First stop band for sound in a laminate of six layers

Longitudinal waves cross an infinite laminate of period 1, obeying −(p u′)′ = λ w u with λ = (2πν)². Its layers have thicknesses d = 0.05, 0.1, 0.05, 0.25, 0.2 and 0.35, moduli p = 50, 10, 4, 20, 50 and 50, and densities w = 1.5, 1.5, 3, 1, 1.5 and 1. Bound the frequencies ν₁ and ν₂ at the edges of the first gap.

Bounds are rounded outwards (lower ones down, upper ones up). Percentages come from the printed numbers, and those after “at least” are rounded down.

The edges are the two lowest antiperiodic eigenvalues λⱼ = 1/xⱼ, and by Hadamard's theorem the period's transfer matrix has (2 + tr T)/4 = Π(1 − λxⱼ). A layer with r = d/p, m = wd and φ² = λrm multiplies (u, pu′) by [[cos φ, r sin φ/φ], [−λm sin φ/φ, cos φ]]. The running product T is a power series with exact rational coefficients, shown here cut short and rounded:

through layer | r | m | T₁₁ | T₁₂ | T₂₁ | T₂₂
1 | 0.001 | 0.075 | 1 − 0.0000375λ + 2.3438×10⁻¹⁰λ² | 0.001 − 1.2500×10⁻⁸λ | −0.075λ + 9.3750×10⁻⁷λ² | 1 − 0.0000375λ + 2.3438×10⁻¹⁰λ²
2 | 0.01 | 0.15 | 1 − 0.0015375λ + 3.1898×10⁻⁷λ² | 0.011 − 3.6375×10⁻⁶λ | −0.225λ + 0.00010031λ² | 1 − 0.0009375λ + 1.6148×10⁻⁷λ²
3 | 0.0125 | 0.15 | 1 − 0.0052875λ + 4.0397×10⁻⁶λ² | 0.0235 − 2.9575×10⁻⁵λ | −0.375λ + 0.00058875λ² | 1 − 0.003525λ + 2.2481×10⁻⁶λ²
4 | 0.0125 | 0.25 | 1 − 0.0115375λ + 2.2509×10⁻⁵λ² | 0.036 − 0.00011687λ | −0.625λ + 0.0026268λ² | 1 − 0.0109625λ + 1.8616×10⁻⁵λ²
5 | 0.004 | 0.3 | 1 − 0.0146375λ + 4.0499×10⁻⁵λ² | 0.04 − 0.00018312λ | −0.925λ + 0.0065230λ² | 1 − 0.0223625λ + 6.2474×10⁻⁵λ²
6 | 0.007 | 0.35 | 1 − 0.0223375λ + 0.00010698λ² | 0.047 − 0.00039151λ | −1.275λ + 0.012922λ² | 1 − 0.0375875λ + 0.00015993λ²

The full, unrounded product has
(2 + tr T)/4 ≈ 1 − 0.01498125 λ + 6.6727617×10⁻⁵ λ² − 1.1889168×10⁻⁷ λ³ + 1.1349420×10⁻¹⁰ λ⁴ − 6.7370568×10⁻¹⁴ λ⁵ + …

The xⱼ are the Green's operator's eigenvalues, all positive, and Newton's identities give its traces sₙ = Σ xⱼⁿ:
s₁ = Σr Σm/4 = 0.047×1.275/4 = 0.01498125
s₂ ≈ 0.01498125 s₁ − 6.6727617×10⁻⁵ × 2 ≈ 9.0982618×10⁻⁵
s₃ ≈ 0.01498125 s₂ − 6.6727617×10⁻⁵ s₁ + 1.1889168×10⁻⁷ × 3 ≈ 7.2004527×10⁻⁷
s₄ ≈ 0.01498125 s₃ − 6.6727617×10⁻⁵ s₂ + 1.1889168×10⁻⁷ s₁ − 1.1349420×10⁻¹⁰ × 4 ≈ 6.0432941×10⁻⁹
s₅ ≈ 0.01498125 s₄ − 6.6727617×10⁻⁵ s₃ + 1.1889168×10⁻⁷ s₂ − 1.1349420×10⁻¹⁰ s₁ + 6.7370568×10⁻¹⁴ × 5 ≈ 5.1942839×10⁻¹¹

Since x₁ ≤ s₁, ν₁ ≥ 1.30 (Lyapunov, Krein). The ratio sₙ/sₙ₋₁ bounds x₁ from below, being a weighted mean of the xⱼ. Likewise the roots of (s₃ − xs₂)(s₅ − xs₄) = (s₄ − xs₃)² are Ritz values, and bound x₁ and x₂ from below. From these s₂ to s₅, x² − 0.01193675x + 2.804607×10⁻⁵ ≈ 0, so x₁ ≥ 0.0087207 and x₂ ≥ 0.00321. Each leaves less of s₅ for the other: x₁⁵ + x₂⁵ ≤ s₅, with x₂ ≤ x₁, gives x₁ ≤ 0.0087606 and x₂ ≤ 0.00433. The exact traces confirm all four. Without rounding, in terms of ν = 1/(2π√x), and ending at other traces, against a true gap of about 0.9224 (uncertified, from the roots of 2 + tr T):

last trace | ν₁ | ν₂ | share of the gap proved
1 | ≥ 1.30 | ≥ 1.83 | none
2 | [1.62, 2.05] | ≥ 1.93 | none
3 | [1.68, 1.79] | ≥ 2.04 | 27.1%
4 | [1.695, 1.727] | [2.17, 4.16] | 48.0%
5 | [1.7004, 1.7043] | [2.42, 2.81] | 77.6%
6 | [1.70141, 1.70173] | [2.572, 2.653] | 94.3%
7 | [1.701504, 1.701527] | [2.614, 2.629] | 98.9%
8 | [1.7015113, 1.7015130] | [2.6222, 2.6248] | 99.8%
9 | [1.7015118, 1.7015120] | [2.62363, 2.62406] | 99.97%

Nine traces take 32 ms and forbid 1.7015120 < ν < 2.62363, a band 43% as wide as its central frequency. By their upper bounds, the two edges supply at least 58% and 24% of s₁, and 93% and 6.9% of s₃. The travel time is Σ√(rm) ≈ 0.00866 + 0.0387 + 0.0433 + 0.0559 + 0.0346 + 0.0495, so Bragg's condition gives ν ≈ 2.17, inside the gap.